Frustrating spins 1 on a butterfly with four outer sites

All 8 sites have spin s = 1. H = Σ J Sᵢ·Sⱼ over 13 bonds:
J = 3 on 3–5, 3–7, 4–6, 4–8
J = 1 on 1–3, 1–4, 2–3, 2–4
J = x on 1–2, 1–5, 1–6, 2–7, 2–8
As x rises from 0, bound the first point x* at which the ground state's total spin changes.

Bounds are rounded outwards (lower ones down, upper ones up), and the intercepts and slopes of the states' lines are rounded up. Percentages come from the printed bounds.

Write H = A + xB. For x ≤ 0, Lieb–Mattis applies to the sublattices {1,2,5,6,7,8} and {3,4}, of spins 6×1 = 6 and 2×1 = 2, so S = 4. Let E be the lowest energy with S = 4, and F that of the other 8 sectors. Certified diagonalization (<0.1 s) gives, at x = 0:
S | multiplets | energy ≥ | slope ⟨B⟩ ≤
0 | 91 | −18.001 | −1.999
1 | 232 | −18.359 | −0.665
2 | 280 | −19.072 | 1.971
3 | 238 | −20.061 | 3.373
4 | 154 | −20.952 | 4.695
5 | 76 | −13.322 | 4.828
6 | 28 | −5.201 | 4.753
7 | 7 | 5.227 | 4.964
The one sector left out has energy ≥ 15.999.

Split B into solvable pieces, with S(…) summing spins:
  0.5 S₁·S(2,5,6) ≥ −0.5×1×(3 + 1) = −2; likewise S₂·S(1,7,8)
  0.5 S₁·S(5,6) ≥ −0.5×1×(2 + 1) = −1.5; likewise S₂·S(7,8)
Pairs in several pieces get their full J: 2×0.5 = 1 on 1–2, 1–5 (and pairs equivalent by symmetry). So B ≥ −2×2 − 2×1.5 = −7. By Weyl, F ≥ −20.061 − 7x while E's state at x = 0 gives E ≤ −20.951 + 4.695x, so x* ≥ 0.89/11.695 ≥ 0.0761.

E and F are concave, so they lie above their chords and below their states' lines ⟨A⟩ + x⟨B⟩. The spin holds while one of E's lines is under F's chords, and has changed once one of F's lines is under E's chords. A coarse scan first finds the spin changed at x = 0.5, so start there.
x = 0.5: E ≥ −18.621 with line −20.934 + 4.629x, and F ≥ −19.203 (S = 2) with line −17.872 − 2.659x.
  −20.934 + 4.629x minus F's chord is −0.873 at 0 and 0.5835 at 0.5, so x* ≥ 0.5×0.873/1.4565 ≥ 0.29.
  −17.872 − 2.659x minus E's chord is 3.08 at 0 and −0.5805 at 0.5, so x* ≤ 0.5×3.08/3.6605 ≤ 0.43.
x = 0.35: E ≥ −19.317 with line −20.943 + 4.651x, and F ≥ −19.198 (S = 3) with line −19.343 + 0.417x.
  [0, 0.35] is safe: at worst, at 0.35, −19.315 < −19.198.
  −20.943 + 4.651x minus F's chord is −0.11715 at 0.35 and 0.5855 at 0.5, so x* ≥ 0.35 + 0.15×0.11715/0.70265 ≥ 0.3750.
  −19.343 + 0.417x minus E's chord is 0.11995 at 0.35 and −0.5135 at 0.5, so x* ≤ 0.35 + 0.15×0.11995/0.63345 ≤ 0.3785.
x = 0.38: E ≥ −19.1767 with line −20.9423 + 4.6465x, and F ≥ −19.1854 (S = 3) with line −19.3379 + 0.4015x.
  −20.9423 + 4.6465x minus F's chord is −0.118025 at 0.35 and 0.00877 at 0.38, so x* ≥ 0.35 + 0.03×0.118025/0.126795 ≥ 0.3779.
  −19.3379 + 0.4015x minus E's chord is 0.119625 at 0.35 and −0.00863 at 0.38, so x* ≤ 0.35 + 0.03×0.119625/0.128255 ≤ 0.3780.

So 0.3779 ≤ x* ≤ 0.3780. The width is 0.026% of the lower end, and Weyl's bound reached 20% of that end. To first order in x, S = 0 would cross at (−18.001 + 20.952)/(4.695 + 1.999) ≈ 0.441. Classical spins start to cant near 0.459. Further diagonalization finds a ground state with S = 3 at x = 0.379; S = 2 at x = 0.5; S = 0 at x = 1; S = 1 at x = 1.5; S = 0 at x = 2, 3, 5 and 10.